Counting the levels of NeLi¹²⁺ under −2.88 at R = 5

An electron in ℝ³ has H = −½Δ − 10/r_A − 3/r_B in atomic units, with A and B fixed 5 apart. How many states, not counting spin, lie below E = −2.88?

Intervals for energies are rounded outwards (lower ends down, upper ends up). The percentage comes from the printed numbers.

The united atom, of charge 13, has n < 65/12 there, or 1 + 4 + 9 + 16 + 25 = 55 states. The classical phase space holds 37.8. None of this is a proof.

With ξ = (r_A+r_B)/5, η = (r_B−r_A)/5 and axial angular momentum ±m, 2r_Ar_B(H + 2.88) splits into
X = −∂(ξ²−1)∂ + m²/(ξ²−1) + 36(ξ²−1) − 65ξ and Y = −∂(1−η²)∂ + m²/(1−η²) + 36(1−η²) − 35η.
Its positive prefactor keeps the number of negative directions, so each pair of eigenvalues with αᵢ + βⱼ < 0 is one level under −2.88, whose united-atom name has l = j+m and n = i+l+1. On Laguerre and Legendre series X and Y are diagonal plus squares. Dropping all squares gives αᵢ ≥ 12(2i+m+1) − m²/4 − 12805/144 and βⱼ ≥ l(l+1) − 35. Keeping the squares among the first N and L coefficients raises these floors, and setting the other coefficients to zero gives ceilings. That brackets the number of levels at each m:
N | L | m=0 | m=1 | m=2 | m=3 | m≥4 | states | time
0 | 0 | 0–38 | 0–28 | 0–19 | 0–13 | 0–12 | 0–182 | 1 ms
2 | 3 | 5–32 | 4–21 | 2–14 | 1–7 | 0–3 | 19–122 | 7 ms
3 | 5 | 10–26 | 7–15 | 3–8 | 1–2 | 0–1 | 32–78 | 9 ms
4 | 7 | 11–20 | 7–10 | 3–4 | 1 | 0 | 33–50 | 10 ms
5 | 9 | 12–14 | 7–8 | 3 | 1 | 0 | 34–38 | 10 ms
6 | 12 | 13 | 7 | 3 | 1 | 0 | 35 | 20 ms

Here are the eigenvalues, each certified to a unit in its last place, and the last β with which each α has a negative sum. All of them grow with m, so the first empty m ends the list.
m = 0: α = −58.557, −41.260, −18.982, 7.035, 36.215, …; β = −21.225, 4.738, 26.733, 41.244, 43.878, 53.310, 63.771, …. −58.557 pairs up to 53.310 (1sσ to 6hσ); −41.260 pairs up to 41.244 (2sσ to 5fσ); −18.982 pairs up to 4.738 (3sσ, 4pσ); 7.035 pairs up to −21.225 (4sσ).
m = 1: α = −51.4, −31.2, −6.9, 20.8, …; β = −7.3, 16.8, 36.4, 47.0, 53.3, …. −51.4 pairs up to 47.0 (2pπ to 5gπ); −31.2 pairs up to 16.8 (3pπ, 4dπ); −6.9 pairs up to −7.3 (4pπ).
m = 2: α = −43.7, −21.1, 5.1, …; β = 6.8, 29.0, 45.9, …. −43.7 pairs up to 29.0 (3dδ, 4fδ); −21.1 pairs up to 6.8 (4dδ).
m = 3: α = −35.7, −11.0, …; β = 21.1, 41.4, …. −35.7 pairs up to 21.1 (4fφ).
m = 4: α = −27.4, …; β = 35.7, …. No sum is negative.
That makes exactly 13 + 2×(7 + 3 + 1) = 35 states.

Compared with the united atom, 6hσ has sunk below −2.88 while 5sσ, 5pσ, 5pπ, 5dσ, 5dπ, 5dδ, 5fπ, 5fδ, 5fφ, 5gδ, 5gφ and 5gγ have risen above −2.88. The last level in is 5fσ, in [−2.8811, −2.8810], and the first out is 5gδ, in [−2.7716, −2.7715]. Phase space was 8.0% too high.

At R = 2.5, X's last terms become 9(ξ²−1) − 32.5ξ, and Y's 9(1−η²) − 17.5η.
m = 0: α = −34.3, −26.8, −15.8, −1.5, 15.4, …; β = −9.8, 4.2, 14.4, 19.7, 26.3, 35.7, …. −34.3 pairs up to 26.3 (1sσ to 5gσ); −26.8 pairs up to 26.3 (2sσ to 6gσ); −15.8 pairs up to 14.4 (3sσ to 5dσ); −1.5 pairs up to −9.8 (4sσ).
m = 1: α = −32.9, −22.6, −9.6, 6.2, …; β = −2.0, 10.5, 19.2, 26.4, 35.8, …. −32.9 pairs up to 26.4 (2pπ to 5gπ); −22.6 pairs up to 19.2 (3pπ to 5fπ); −9.6 pairs up to −2.0 (4pπ).
m = 2: α = −30.8, −18.3, −3.5, …; β = 6.3, 17.5, 26.4, 36.0, …. −30.8 pairs up to 26.4 (3dδ to 5gδ); −18.3 pairs up to 17.5 (4dδ, 5fδ).
m = 3: α = −28.1, −13.9, …; β = 15.1, 25.9, 36.1, …. −28.1 pairs up to 25.9 (4fφ, 5gφ).
m = 4: α = −25.2, −9.4, …; β = 24.9, 36.2, …. −25.2 pairs up to 24.9 (5gγ).
m = 5: α = −22.1, …; β = 36.0, …. No sum is negative.
That makes exactly 14 + 2×(8 + 5 + 2 + 1) = 46 states. From R = 5, the list gains 5gγ, 5gφ, 5gδ, 5fδ, 5fπ, 5dσ and 6gσ but loses 6hσ.

At R = 10, X's last terms become 144(ξ²−1) − 130ξ, and Y's 144(1−η²) − 70η.
m = 0: α = −110.9, −69.8, −24.1, 25.5, 78.8, …; β = −44.2, 5.8, 51.7, 89.7, 92.9, 125.6, …. −110.9 pairs up to 92.9 (1sσ to 5gσ); −69.8 pairs up to 51.7 (2sσ to 4dσ); −24.1 pairs up to 5.8 (3sσ, 4pσ); 25.5 pairs up to −44.2 (4sσ).
m = 1: α = −91.5, −48.0, −0.3, 51.3, …; β = −18.2, 29.8, 73.5, 109.1, …. −91.5 pairs up to 73.5 (2pπ to 4fπ); −48.0 pairs up to 29.8 (3pπ, 4dπ); −0.3 pairs up to −18.2 (4pπ).
m = 2: α = −72.0, −26.2, 23.6, …; β = 7.8, 53.8, 95.2, …. −72.0 pairs up to 53.8 (3dδ, 4fδ); −26.2 pairs up to 7.8 (4dδ).
m = 3: α = −52.2, −4.3, …; β = 33.9, 77.8, …. −52.2 pairs up to 33.9 (4fφ).
m = 4: α = −32.3, …; β = 60.1, …. No sum is negative.
That makes exactly 11 + 2×(6 + 3 + 1) = 31 states. From R = 5, the list loses 5gπ, 5fσ and 6hσ.